Consistent marginals for the spin-(½, 1) XXZ bond-alternating chain with a field along x

Each cell n ∈ ℤ has spins aₙ and bₙ of lengths ½ and 1 (ħ = 1), and

H = Σₙ [aˣₙbˣₙ + aʸₙbʸₙ + 2 aᶻₙbᶻₙ + 0.25 (bˣₙaˣₙ₊₁ + bʸₙaʸₙ₊₁) + 0.5 bᶻₙaᶻₙ₊₁ − 0.5 (aˣₙ + bˣₙ)].

Bound the ground-state energy per cell, e, by requiring a cluster's density matrix to look translation invariant.

Gaps and percentages come from the printed, rounded numbers, unless stated otherwise.

On the consecutive sites b₁, a₂, b₂, sharing each term equally among its copies gives

K = aˣ₂bˣ₂ + aʸ₂bʸ₂ + 2 aᶻ₂bᶻ₂ + (1/4) (bˣ₁aˣ₂ + bʸ₁aʸ₂) + (1/2) bᶻ₁aᶻ₂ − (1/2) aˣ₂ − (1/4) (bˣ₁ + bˣ₂),

whose translates add up to H. The lowest of the 18 levels of K is −1.77462. So e ≥ −1.7747 (bounds are verified and rounded outwards). Averaged over translations, the true state has the same reduced density matrix (marginal) on b₁ and b₂, and minimizing ⟨K⟩ under that condition raises the bound to −1.6923. To see what matters, each row below requires one more operator to have the same mean on all its copies in the cluster. Each was picked for its gain and simplicity, from up to 13 tried at that step.

operator | copies' means in the previous optimal density matrix | e ≥ | part of the full gain so far
bˣₙ | 0.94, 0.57 | −1.6995 | 91%
(bᶻₙ)² | 0.89, 0.77 | −1.6926 | 99.6%

The multipliers of these conditions add terms that cancel between translates. Rounded, they give the certificate

K′ = aˣ₂bˣ₂ + aʸ₂bʸ₂ + 2 aᶻ₂bᶻ₂ + 0.25 (bˣ₁aˣ₂ + bʸ₁aʸ₂) + 0.5 bᶻ₁aᶻ₂ − 0.5 aˣ₂ + 0.02 bˣ₁ − 0.52 bˣ₂ + 0.06 (bᶻ₁)² − 0.06 (bᶻ₂)².

The lowest of the 18 levels of K′ is −1.6938. So e ≥ −1.6938. The last row's −1.6926 uses the multipliers before rounding, and the full −1.6923 uses all the conditions, in separate certificates.

On b₁…b₃, equal shares give −1.7375, and equal marginals on b₁a₂b₂ and b₂a₃b₃ give −1.6732.

operator | copies' means in the previous optimal density matrix | e ≥ | part of the full gain so far | lost if only this row is dropped (from unrounded values)
bˣₙ | 0.96, 0.56, 0.57 | −1.6841 | 83% | 13%
bᶻₙaᶻₙ₊₁ | −0.25, −0.15 | −1.67821 | 92% | 0.4%
(bˣₙ)² | 0.95, 0.65, 0.63 | −1.6764 | 95% | 0.3%
aᶻₙbᶻₙ | −0.375, −0.383 | −1.6759 | 96% | 0.9%
aʸₙbʸₙ | −0.273, −0.280 | −1.6749 | 97% | 2%
(bᶻₙ)² | 0.797, 0.765, 0.766 | −1.6744 | 98% | 0.7%

Rounded, the multipliers of these conditions give

K″ = 0.5 (aˣ₂bˣ₂ + aʸ₂bʸ₂) + 0.5 (aˣ₃bˣ₃ + aʸ₃bʸ₃) + 1.45 aᶻ₂bᶻ₂ + 0.55 aᶻ₃bᶻ₃ + 0.125 (bˣ₁aˣ₂ + bʸ₁aʸ₂) + 0.125 (bˣ₂aˣ₃ + bʸ₂aʸ₃) + 0.2 bᶻ₁aᶻ₂ + 0.3 bᶻ₂aᶻ₃ − 0.25 aˣ₂ − 0.25 aˣ₃ − 0.4 bˣ₂ − 0.1 bˣ₃ − 0.05 (bˣ₂)² + 0.05 (bˣ₃)² + 0.35 aʸ₂bʸ₂ − 0.35 aʸ₃bʸ₃ − 0.05 (bᶻ₂)² + 0.05 (bᶻ₃)².

The lowest of the 108 levels of K″ is −1.6775. So e ≥ −1.6775. The last row's −1.6744 uses the multipliers before rounding, and the full −1.6732 uses all the conditions, in separate certificates.

Matrix-product states of bond dimension χ give e ≤ −1.660 (χ = 2), −1.6664 (χ = 4) and −1.6665 (χ = 8 to 32). The best product state found has −1.3465, so the correlation energy is about 0.3200. The table's three lower bounds impose no condition, equal means for the terms of H, and equal marginals. The gap from the third to −1.6665 is given relative to the correlation energy.

best cluster tried of each length | states | no condition | terms of H | marginals | gap | time
b₁a₂b₂ | 18 | −1.7747 | −1.6995 | −1.6923 | 8.1% | 0.02 s
a₁…b₂ | 36 | −1.706 | −1.691 | −1.691 | 7.7% | 0.03 s
b₁…b₃ | 108 | −1.7375 | −1.6760 | −1.6732 | 2.1% | 0.2 s
a₁…b₃ | 216 | −1.688 | −1.6740 | −1.6729 | 2.0% | 1 s

Hence −1.6729 ≤ e ≤ −1.6665. The lower bound comes from the marginals on a₁…b₃, by a separate certificate that is not printed. On a₁…b₃, operators outside H close 15% of the gap left at −1.6740.

uncertified mean | optimum on 3 spins | on 6 | trial state
aˣₙbˣₙ + aʸₙbʸₙ | −0.548 | −0.563 | −0.578
aᶻₙbᶻₙ | −0.380 | −0.379 | −0.375
bˣₙaˣₙ₊₁ + bʸₙaʸₙ₊₁ | −0.166 | −0.138 | −0.140
bᶻₙaᶻₙ₊₁ | −0.211 | −0.170 | −0.138
aˣₙ | −0.118 | −0.122 | −0.129
bˣₙ | 0.590 | 0.585 | 0.600
(bᶻₙ)² | 0.771 | 0.764 | 0.754

The optimum has entropy 0.93 bits on b₁a₂b₂ but 1.03 on b₁, a drop that no translation-invariant state can have. On a₁…b₃ the drop is 0.42 bits.

With coefficient g on O = aˣₙ + bˣₙ, equal marginals within b₁…b₃ and freshly optimized trial states with χ ≤ 16 give:

g | e ≥ | e ≤ | product state | gap | ⟨O⟩ at the optimum | in the trial state
−0.25 | −1.5659 | −1.5567 | −1.2748 | 3.3% | 0.368 | 0.346
−0.5 | −1.6732 | −1.6665 | −1.3465 | 2.1% | 0.463 | 0.471
−0.75 | −1.7921 | −1.7865 | −1.4593 | 1.7% | 0.484 | 0.487
−1 | −1.9145 | −1.9092 | −1.6078 | 1.8% | 0.495 | 0.494
−1.5 | −2.1682 | −2.1608 | −1.9986 | 4.6% | 0.530 | 0.524